Weighted clusters for the spin-1/2 Heisenberg model in a field on a four-coordinated hexagonal net, J = (1, 0.2), h = 1.5

Spins 1/2 sit on an infinite four-coordinated hexagonal net. Its 3D cell has six sites (A1 to A6), and A2(1,0,0) is A2 shifted by (1,0,0) cells. Each cell's twelve bonds form two symmetry classes:
class 1, J₁ = 1: A1–A2, A1–A2(1,0,0), A3–A6, A3–A6(−1,−1,0), A4–A5, A4–A5(0,1,0) (making chains)
class 2, J₂ = 0.2: A1–A4(0,−1,−1), A1–A6(−1,−1,0), A2–A3, A2–A5(−1,0,−1), A3–A4, A5–A6 (making chains)
H = Σ J Sᵢ·Sⱼ − h Σ Sᶻᵢ counts each bond once, with h = 1.5 and ħ = 1. Bound the ground-state energy per site, e.

Bounds are rounded outwards (lower ones down, upper ones up), and a tiny safety margin can shift even round values. Gaps and percentages come from the printed numbers.

Let c₁, c₂ be the means of ⟨S·S⟩ over each class and m that of ⟨Sᶻ⟩ over the sites. Then e = c₁ + 0.2 c₂ − 1.5 m. Let each bond take the field 0.625 |J| from each end. One bond splits by its total Sᶻ, with levels −0.75, 0.25, −0.375, 0.875 in class 1; −0.15, 0.05, −0.075, 0.175 in class 2. Term by term, e ≥ −0.75 − 0.15 = −0.9000.

Any state bounds e from above. These repeat a unit along the given cell vectors, perhaps with commuting or disjoint gates on top, so that interval arithmetic can evaluate them on the infinite lattice.
optimized unit | repeated by | e ≤
six unentangled spins | (1,0,0) (0,1,0) (0,0,1) | −0.5343
six spins with 12 commuting gates exp(−iθSᶻSᶻ), one a bond, in local axes | (1,0,0) (0,1,0) (0,0,1) | −0.5847
one 16-site and one 8-site cluster | (2,2,0) (1,0,1) (0,1,1) | −0.5875
one 12-site and one 6-site cluster joined by four 4-site gates | (1,1,−1) (1,0,1) (0,1,1) | −0.5994

For Anderson's cluster bound, spread one cell's total couplings, 6 for c₁, 1.2 for c₂ and −9 for m, over the matching terms in a cluster, to make an operator W. Averaged over its symmetry copies, ⟨W⟩ = 6e in the ground state, so e ≥ λ/6 for its lowest eigenvalue λ. The weights can be tuned, and other terms added with weights that cancel over equivalent places, since neither changes that average. These are six of 50 clusters tried with tuned weights, each the best trade-off of bound and simplicity in its size range, except IV, picked as a weaker contrast:
I, a class-1 bond with four of its six neighbours: A1, A2, A3, A6(−1,−1,0), A1(−1,0,0), A2(1,0,0)
II, a square with four of its eight neighbours: A1, A2, A3, A6(−1,−1,0), A6, A1(−1,0,0), A2(1,0,0), A3(−1,−1,0)
III, a square with six of its eight neighbours: A1, A2, A3, A6(−1,−1,0), A3(−1,−1,0), A6, A1(−1,0,0), A2(1,0,0), A4, A4(0,−1,−1)
IV, a decagon: A1, A2(1,0,0), A3(1,0,0), A6(0,−1,0), A3(0,−1,0), A4(0,−1,0), A5, A6, A3, A6(−1,−1,0)
V, a square with its eight neighbours: A1, A2, A3, A6(−1,−1,0), A6, A1(−1,0,0), A2(1,0,0), A3(−1,−1,0), A4, A4(0,−1,−1), A5(−1,−1,0), A5(−1,0,−1)
VI, a square with its eight neighbours and two further sites: A1, A2, A3, A6(−1,−1,0), A3(−1,−1,0), A6, A1(−1,0,0), A2(1,0,0), A4, A5(−1,−1,0), A4(0,−1,−1), A5(−1,0,−1), A4(−1,−1,−1), A4(−1,−1,0)

The table has certified lower bounds on e, with the number of free weights in brackets. The gap is from a row's best bound to the best trial state's energy, relative to that energy's magnitude, 0.5994.
cluster | sites | bonds by class | equal weights | tuned weights | added pair terms | added three-site terms | gap | seconds
I | 6 | 4+2 | −0.7015 | −0.6452 (4) | −0.6428 (8) | −0.6427 (13) | 7.2% | 0.5
II | 8 | 6+2 | −0.7187 | −0.6328 (2) | −0.6327 (4) | −0.6326 (5) | 5.5% | 1
III | 10 | 6+4 | −0.7755 | −0.6317 (7) | −0.6269 (27) | −0.6260 (101) | 4.4% | 10
IV | 10 | 6+4 | −0.7399 | −0.6808 (3) | −0.6730 (7) | −0.6716 (15) | 12% | 2
V | 12 | 6+6 | −0.8185 | −0.6304 (4) | −0.6257 (12) | −0.6252 (30) | 4.3% | 9
VI | 14 | 8+8 | −0.7554 | −0.6301 (12) | −0.6253 (60)* | not run | 4.3% | 69
A * marks a search that stopped early. On V, tuned weights close 86% of the gap from −0.8185, added pair terms 2.1% and added three-site terms 0.23%. The 8 sites of II beat the 10 of IV by 0.039.

Number the sites of II from 1 to 8. Each row's terms share its weight evenly.
for | terms | equal weight | mean in a ground state of that W | tuned weight
c₁ | 1–2, 3–4 | 2 | −0.539 | 2.76
c₁ | 1–7, 2–6, 3–5, 4–8 | 4 | −0.166 | 3.24
c₂ | 1–4, 2–3 | 1.2 | −0.266 | 1.2
m | 1, 2, 3, 4 | −4.5 | 0.066 | −7.24
m | 5, 6, 7, 8 | −4.5 | 0.434 | −1.76
Equal weights let m be 0.066 on site 1 but 0.434 on the equivalent site 5. Tuning gives these two terms the weights −1.8 and −0.44, and both means become 0.206 in a mixture of the tuned W's lowest states. For total Sᶻ = −1, 0, 1, 2, 3, W's lowest levels are −2.7771, −3.6909, −3.7969, −3.7961, −3.4770, and no other sector goes below the least of them. With these rounded weights, interval Cholesky factorization proves W ≥ −3.7969, so e ≥ −0.6329. The table's −0.6328 comes from a separate certificate, with the weights tuned to seven decimals.

The best lower bound is the table's entry for V with added three-site terms, whose certificate isn't printed. So −0.6252 ≤ e ≤ −0.5994, which is 0.0651 to 0.0909 below the unentangled state's −0.5343.
uncertified mean | optimum of cluster V | best trial state | difference × coefficient in e
c₁ | −0.2906 | −0.2627 | 0.0279
c₂ | −0.0747 | −0.0750 | −0.0001
m | 0.2131 | 0.2145 | −0.0021
The last column adds up to 0.0257, which differs from cluster V's gap of 0.0258 owing to rounding.

Retuning cluster V, without added terms, at other values of h gives these bounds, beside its uncertified means:
h | e ≥ | c₁ | c₂ | m
0 | −0.5101 | −0.49 | −0.11 | 0.00
0.5 | −0.5163 | −0.47 | −0.13 | 0.04
1 | −0.5527 | −0.41 | −0.14 | 0.11
2 | −0.7534 | −0.15 | −0.05 | 0.29
2.5 | −0.9501 | 0.25 | 0.25 | 0.50
3.5 | −1.4501 | 0.25 | 0.25 | 0.50
Used as a trial state at another h, the original ground state has energy e + (−m)(h − 1.5), which can't be below that row's bound. Since e ≤ −0.5994, h = 2 gives m ≤ (−0.7534 + 0.5994)/(−0.5) ≤ 0.308 and h = 1 gives m ≥ (−0.5527 + 0.5994)/0.5 ≥ 0.093.